The magnetization curve of a spin-½ Heisenberg strip with three sites, one square and two pentagons per cell

Each cell n ∈ ℤ has spins aₙ, bₙ and cₙ of length ½ (ħ = 1), and

H = H₀ − h Sᶻ_total, with H₀ = Σₙ [aₙ·bₙ + bₙ·cₙ + aₙ·bₙ₊₁ + bₙ·cₙ₊₁ + cₙ·aₙ₊₁].

Bound M, the ground state's Sᶻ per cell, for h ≥ 0.

Bounds on energies, M and h are rounded outwards (lower ones down, upper ones up). Widths come from the printed bounds.

Let e(h) be the ground-state energy per cell. At h = 1.75, the translates of

K = 0.535 a₁·b₁ + 0.465 a₂·b₂ + 0.465 b₁·c₁ + 0.535 b₂·c₂ + a₁·b₂ + b₁·c₂ + c₁·a₂ − 0.87 aᶻ₁ − 0.88 aᶻ₂ − 0.875 bᶻ₁ − 0.875 bᶻ₂ − 0.88 cᶻ₁ − 0.87 cᶻ₂

add up to H. The lowest sectors of K begin at −2.410 for total Sᶻ = 0 (20 states), −2.421 for 1 (15), −2.184 for 2 (6) and −1.375 for 3 (1). So e(1.75) ≥ −2.421.

Below, L ≤ e comes in the same way from clusters of up to ten spins, with the best added operator that cancels between translates. These are separate certificates, which are not printed, and L(1.75) = −2.237 improves on the bound from K. A matrix-product state with ⟨H₀⟩ ≤ ε and magnetization m (both rounded safely) gives e ≤ U = ε − hm, rounded up. Reversing all spins shows that M ≥ 0 for h > 0. A ground state at h is a trial state at h′, so (h′ − h)M ≤ U(h) − L(h′), and the best h′ on each side gives the last column. A cluster certificate proves M = 1.5 for h > 3.155.

h | ε | m | U | L | proved M
0 | −1.5965 | 0 | −1.5965 | −1.74 | within ±0.25
0.25 | −1.5918 | 0.0277 | −1.5987 | −1.741 | 0 to 0.35
0.5 | −1.5666 | 0.0949 | −1.614 | −1.751 | 0 to 0.49
0.75 | −1.3198 | 0.5 | −1.6948 | −1.783 | 0 to 0.55
1 | −1.3198 | 0.5 | −1.8198 | −1.858 | 0.14 to 0.56
1.25 | −1.3198 | 0.5 | −1.9448 | −1.975 | 0.34 to 0.59
1.5 | −1.3198 | 0.5 | −2.0698 | −2.102 | 0.42 to 0.64
1.75 | −1.3198 | 0.5 | −2.1948 | −2.237 | 0.44 to 0.73
2 | −0.9106 | 0.7086 | −2.3278 | −2.387 | 0.47 to 0.88
2.25 | −0.6458 | 0.8333 | −2.5207 | −2.559 | 0.56 to 0.97
2.5 | −0.4174 | 0.9288 | −2.7394 | −2.766 | 0.72 to 1.07
2.75 | −0.0854 | 1.0551 | −2.9869 | −3.005 | 0.88 to 1.25
3 | 0.5452 | 1.2724 | −3.272 | −3.298 | 1.06 to 1.42
3.25 | 1.25 | 1.5 | −3.625 | −3.625 | 1.5

The trial states stay at m ≈ 1/2 (1/3 of saturation) from h = 0.75 to 1.75, but with U − L up to 0.0882 there, M is held only loosely. The trial state at h = 0.75 has, averaged over n, ⟨aᶻₙ⟩ = 0.346, ⟨bᶻₙ⟩ = −0.193, ⟨cᶻₙ⟩ = 0.346, ⟨aₙ·bₙ⟩ = −0.328, ⟨bₙ·cₙ⟩ = −0.328, ⟨aₙ·bₙ₊₁⟩ = −0.367, ⟨bₙ·cₙ₊₁⟩ = −0.367 and ⟨cₙ·aₙ₊₁⟩ = 0.071.

At h = 1.25, the rows 1 and 1.75 give (−1.858 + 1.9448)/0.25 ≤ M ≤ (−1.9448 + 2.237)/0.5. That interval depends on the cluster (a run of sites in the order a₁, b₁, c₁, a₂, …) as follows. The row a₁…c₂ beats the −2.421 of K on the same cluster, because K has only simple weights and no other added operator.

best of up to three clusters of each length, by the sum of both L | L(1) | L(1.75) | M(1.25) | width, as a part of saturation | time
a₁…c₂ | −2.369 | −2.414 | 0 to 0.94 | 63% | 0.1 s
b₁…b₃ | −2.041 | −2.36 | 0 to 0.84 | 56% | 0.2 s
a₁…b₃ | −2.009 | −2.301 | 0 to 0.72 | 48% | 0.5 s
a₁…c₃ | −1.921 | −2.296 | 0.09 to 0.71 | 41% | 1 s
first table (up to 10 spins) | −1.858 | −2.237 | 0.34 to 0.59 | 17% | 15 s

The rounded table can't prove an exactly flat plateau, but it limits how wide one can be. A state of magnetization M has ⟨H₀⟩ ≥ L + hM for every row of the first table. To be a ground state it must lie at or below every trial energy, which is possible only between the fields listed here for chosen values of M.

M | ⟨H₀⟩ ≥ | lowest h | highest h
0 | −1.74 | 0 | (−1.3198 + 1.74)/0.5 ≤ 0.85
1/2 | −1.35 | (−1.35 + 1.5666)/(0.5 − 0.0949) ≥ 0.53 | (−0.9106 + 1.35)/(0.7086 − 0.5) ≤ 2.11
1 | −0.255 | (−0.255 + 0.6458)/(1 − 0.8333) ≥ 2.34 | (0.5452 + 0.255)/(1.2724 − 1) ≤ 2.94